Glauber dynamics of a soft Widom–Rowlinson mixture on the rectangular lattice

Every site of the rectangular lattice (each site has 2 horizontal bonds and 2 vertical bonds) has a particle A or B, or none (0). A configuration's weight has a factor 1/3 per horizontal bond that joins A to B, 0 per vertical bond that joins A to B and 2/3 per particle. At rate 1 each site is redrawn given the rest. Bound the generator's least nonzero decay rate Δ, for all large periodic systems whose sides are multiples of 6 cells.

All bounds and ranges are rounded outwards (lower limits down, upper ones up). The percentage width comes from the printed bounds.

Dobrushin's bound. A one-site difference between two coupled copies heals at rate 1. It spreads to a neighbour no faster than its influence, the total variation by which it changes that neighbour's law. So Δ ≥ 1 − Σ influence. Throughout, outside neighbours are treated as independent, even if shared or adjacent, which only adds cases. A site's law, as one neighbour (the partner) changes, with one row for each value of its odds, up to symmetry:
other neighbours | odds A:0:B without the partner | odds if the partner is A, 0, B | influence
horizontal bond:
horizontal A, vertical AB | 0:1:0 | 0:1:0, 0:1:0, 0:1:0 | 0
horizontal 0, vertical 00 | 2:3:2 | 6:9:2, 2:3:2, 2:9:6 | 4/17
horizontal A, vertical AA | 2:3:0 | 2:3:0, 2:3:0, 2:9:0 | 12/55
horizontal A, vertical 0B | 0:9:2 | 0:27:2, 0:9:2, 0:9:2 | 36/319
horizontal A, vertical 00 | 6:9:2 | 18:27:2, 6:9:2, 2:9:2 | 140/611
vertical bond:
horizontal A0, vertical B | 0:9:2 | 0:1:0, 0:9:2, 0:9:2 | 2/11
horizontal AB, vertical 0 | 2:9:2 | 2:9:0, 2:9:2, 0:9:2 | 2/11
horizontal 00, vertical 0 | 2:3:2 | 2:3:0, 2:3:2, 0:3:2 | 2/5
horizontal AA, vertical A | 2:3:0 | 2:3:0, 2:3:0, 0:1:0 | 2/5
horizontal A0, vertical 0 | 6:9:2 | 2:3:0, 6:9:2, 0:9:2 | 2/5
horizontal AA, vertical B | 0:27:2 | 0:1:0, 0:27:2, 0:27:2 | 2/29
horizontal AA, vertical 0 | 18:27:2 | 2:3:0, 18:27:2, 0:27:2 | 2/5
Here 1 − (2·4/17 + 2·2/5) is −23/85, so it fails.

Pairs. Minus the generator is a sum H of projectors hₓ = 1 − (conditional average over site x), which commute unless adjacent, so H² ≥ H + Σ{h,h′} over bonds. Also {h,h′} ≥ −c(h + h′), with c the two sites' maximal correlation given the rest. The largest distinct values:
bond | their odds without each other | joint weights | c²
horizontal | 2:3:2, 2:3:2 | [[12,18,4], [18,27,18], [4,18,12]] | 16/289
vertical | 2:3:0, 0:3:2 | [[0,2,0], [0,3,2], [0,0,0]] | 4²/(2·5·5·2) = 4/25
So the largest c on each bond equals the largest influence, and this gains nothing on Dobrushin.

Clusters. A semidefinite program shares the products in H² among the bonds and the connected sets of k sites, so that each set's Σb{h,h′} + Σah is ≥ 0 for every boundary. Then Δ ≥ 1 − Σa, summed over the sets that contain a site.
k | shapes | boundary cases | Δ ≥ (each a constant) | Δ ≥ (each a depends on the neighbours) | unknowns in the latter | seconds
2 | 2 | 113 | fails (≈ −0.27) | fails (≈ −0.11) | 51 | 0.2
3 | 3 | 1396 | fails (≈ −0.087) | 0.0439 | 259 | 8
Without the positive products of non-neighbours, k = 3 gives none.

Upper bound. Δ ≤ ⟨H²⟩/⟨H⟩ for any test function. Take Σεₓuₓ, with u = 1, 0, −1 on A, 0, B and ε of one sign. With dₓ = hₓuₓ, the ratio is 1 + 2Σ_bonds Re(ε*ε′)⟨dd′⟩/Σ_sites |ε|²⟨d²⟩. Each average lies between its extremes over all boundary conditions of a surrounding patch:
patch | ⟨d²⟩ | ⟨dd′⟩ horizontal | ⟨dd′⟩ vertical | Δ ≤
8 sites (0.09 s) | 0.239 to 0.423 | −0.0867 to −0.0252 | −0.136 to −0.051 | 0.640
10 sites (0.2 s) | 0.242 to 0.368 | −0.0712 to −0.026 | −0.112 to −0.053 | 0.571
12 sites (0.7 s) | 0.243 to 0.339 | −0.0609 to −0.0267 | −0.0934 to −0.0549 | 0.519
Per cell, the last is 1 + (−2·0.0267 − 2·0.0549)/(0.339). So 0.0439 ≤ Δ ≤ 0.519, a width of 92% of the upper bound.